Is there a gap in a qubit chain with the moves 001 ↔ 010 and 011 ↔ 101?

Each site of an infinite chain has the states |0⟩, |1⟩, and H = Σhᵢ, where hᵢ acts on 3 consecutive sites as P₁ + P₂ + P₃, with orthogonal projectors on
P₁: |001⟩ − 3|010⟩
P₂: |011⟩ − 3|101⟩
P₃: |110⟩
Bound Δ, the infimum of the positive spectrum over all finite defects and domain walls between zero-energy states.

All bounds are rounded outwards (lower ones down, upper ones up). The percentage width comes from the printed bounds, as does the percentage after “at least”, which is rounded down.

The moves conserve the count N(1). Up to period 3, the repeating patterns on which no term acts are 0 and 1.

Upper bounds. H maps a finite defect in such patterns only to other shapes and positions of it, and any positive level among these is at least Δ (z is the Bloch phase per step, tried at ±1). A search of hundreds of defects for low levels gave these examples:
- …111 0 111… only hops, in steps of 1. On it 10H = 20 − 3z − 3z⁻¹. At z = 1 this is 7/5.
- …111 000… cannot move. On it H = 1.
- …000 1 000… only hops, in steps of 1. On it 10H = 10 − 3z − 3z⁻¹. At z = 1 this is 2/5.
- …000 111… reaches more than 1000 shapes. Keeping 3, 10, 40, 200, 1000 of them, always adding the narrowest neighbour (widths up to 3, 5, 7, 9, 11), and minimizing ⟨H²⟩/⟨H⟩, which ignores zero modes, gives Δ ≤ 0.750, 0.0163, 0.00564, 0.005506, 0.005505.

On 4 sites, h₁+h₂ splits the strings on which it acts into connected classes:
0001 0010 0100: [[1,−3,0], [−3,10,−3], [0,−3,9]]/10, eigenvalues 0, 7/10, 13/10
0011 0101: [[1,−3], [−3,9]]/5, eigenvalues 0, 2
0110 1001 1010: [[11,0,−3], [0,1,−3], [−3,−3,18]]/10, characteristic polynomial (x − 1)(100x² − 200x + 9), eigenvalues (10 − √91)/10, 1, (10 + √91)/10
0111 1011 1101: [[1,−3,0], [−3,10,−3], [0,−3,19]]/10, characteristic polynomial (x − 1)(100x² − 200x + 1), eigenvalues (10 − 3√11)/10, 1, (10 + 3√11)/10
1100 (and 1 more with this spectrum): 1

On 5 sites, h₁+h₂+h₃ has these lowest classes:
00001 00010 00100 01000: [[1,−3,0,0], [−3,10,−3,0], [0,−3,10,−3], [0,0,−3,9]]/10, characteristic polynomial x(x − 1)(50x² − 100x + 41), eigenvalues 0, (10 − 3√2)/10, 1, (10 + 3√2)/10
00011 00101 00110 01001 01010: [[2,−6,0,0,0], [−6,19,0,−3,0], [0,0,12,0,−6], [0,−3,0,10,−3], [0,0,−6,−3,27]]/10, characteristic polynomial 2500x⁵ − 17500x⁴ + 42275x³ − 41375x² + 14064x − 9, eigenvalues 0.000641, 0.840, 1.05, 2.16, …
00111 01011 01101 10011 10101: [[2,−6,0,0,0], [−6,19,−3,0,0], [0,−3,20,0,−3], [0,0,0,2,−6], [0,0,−3,−6,27]]/10, characteristic polynomial 2500x⁵ − 17500x⁴ + 40275x³ − 31325x² + 1919x − 9, eigenvalues 0.00511, 0.0613, 1.71, 2.28, …
01100 10001 10010 10100: [[11,0,0,−3], [0,1,−3,0], [0,−3,10,−3], [−3,0,−3,18]]/10, characteristic polynomial 1000x⁴ − 4000x³ + 5000x² − 2000x + 9, eigenvalues 0.00455, 0.905, 1.10, 2.00
01111 10111 11011 11101: [[1,−3,0,0], [−3,10,−3,0], [0,−3,20,−3], [0,0,−3,19]]/10, characteristic polynomial (x − 1)(50x³ − 200x² + 196x − 1), eigenvalues 0.00513, 1, 1.70, 2.30

Lower bounds. Let εₘ be the least nonzero level of m consecutive terms with open ends. Terms more than 2 apart commute, so their products are ≥ 0, and ‖h‖ ≤ 1. Squaring the block and adding its translates, as Knabe did, then gives Δ ≥ (mεₘ − 2²)/(m − 2), which no length below makes positive. More flexibly, a semidefinite program makes Σᵢⱼhᵢhⱼ/(m − |i − j|) − γΣhᵢ/m + Y⊗1 − 1⊗Y ≥ 0 on the block, where Y acts on the excited states of m − 1 terms, within each class of strings that they connect. Over all translates Y cancels and only distant products are missing, so H² ≥ γH and Δ ≥ γ.
m | largest matrix | εₘ ≥ | in the class of | unknowns in Y | γ | seconds
3 | 5 | 0.000641 | 00011 | 18 | fails (≈ −0.92) | 0.04
4 | 9 | 0.000495 | 011000 | 69 | 0.00270 | 0.1
5 | 14 | 0.00005 | 0110000 | 224 | 0.00528 | 0.2
6 | 28 | 0.000006 | 01100000 | 755 | 0.005474 | 0.4
7 | 48 | 0.0000006 | 011000000 | – | – | 0.04
8 | 90 | 0.00000007 | 0110000000 | – | not run | 0.09
9 | 165 | 0.000000008 | 01100000000 | – | not run | 0.2

What mattered at m = 6. Each version of that inequality is limited by a worst block state (uncertified), whose products at distance 0, 1, … add up to about the best γ, in units of its energy. With Y = 0 it has ≈0, ≈0, 1, 22, 16, 61% of its energy on successive terms, whereas Y forces equal shares.
version | % of its energy in the leading parts of h | products by distance | γ
Y = 0 | P₁: 78, P₂: 16, P₃: 6 | 1.000, −0.359, −1.074, 0.037, 0.001, ≈0 | none
no products beyond distance 2 | P₂: 51, P₃: 45, P₁: 4 | 1.000, −0.978, −0.052 | none
full | P₂: 50, P₃: 46, P₁: 4 | 1.0000, −0.9749, −0.0492, 0.0277, 0.0019, ≈0 | 0.005474

So 0.005474 ≤ Δ ≤ 0.005505, a width of 0.56% of the upper bound. The level ε₉ ≤ 0.000000009, with 45, 49, 5, 1, <1, ≈0, ≈0, ≈0, ≈0% of its energy on successive terms, lies at least 99% below Δ: the ends put it inside the bulk gap.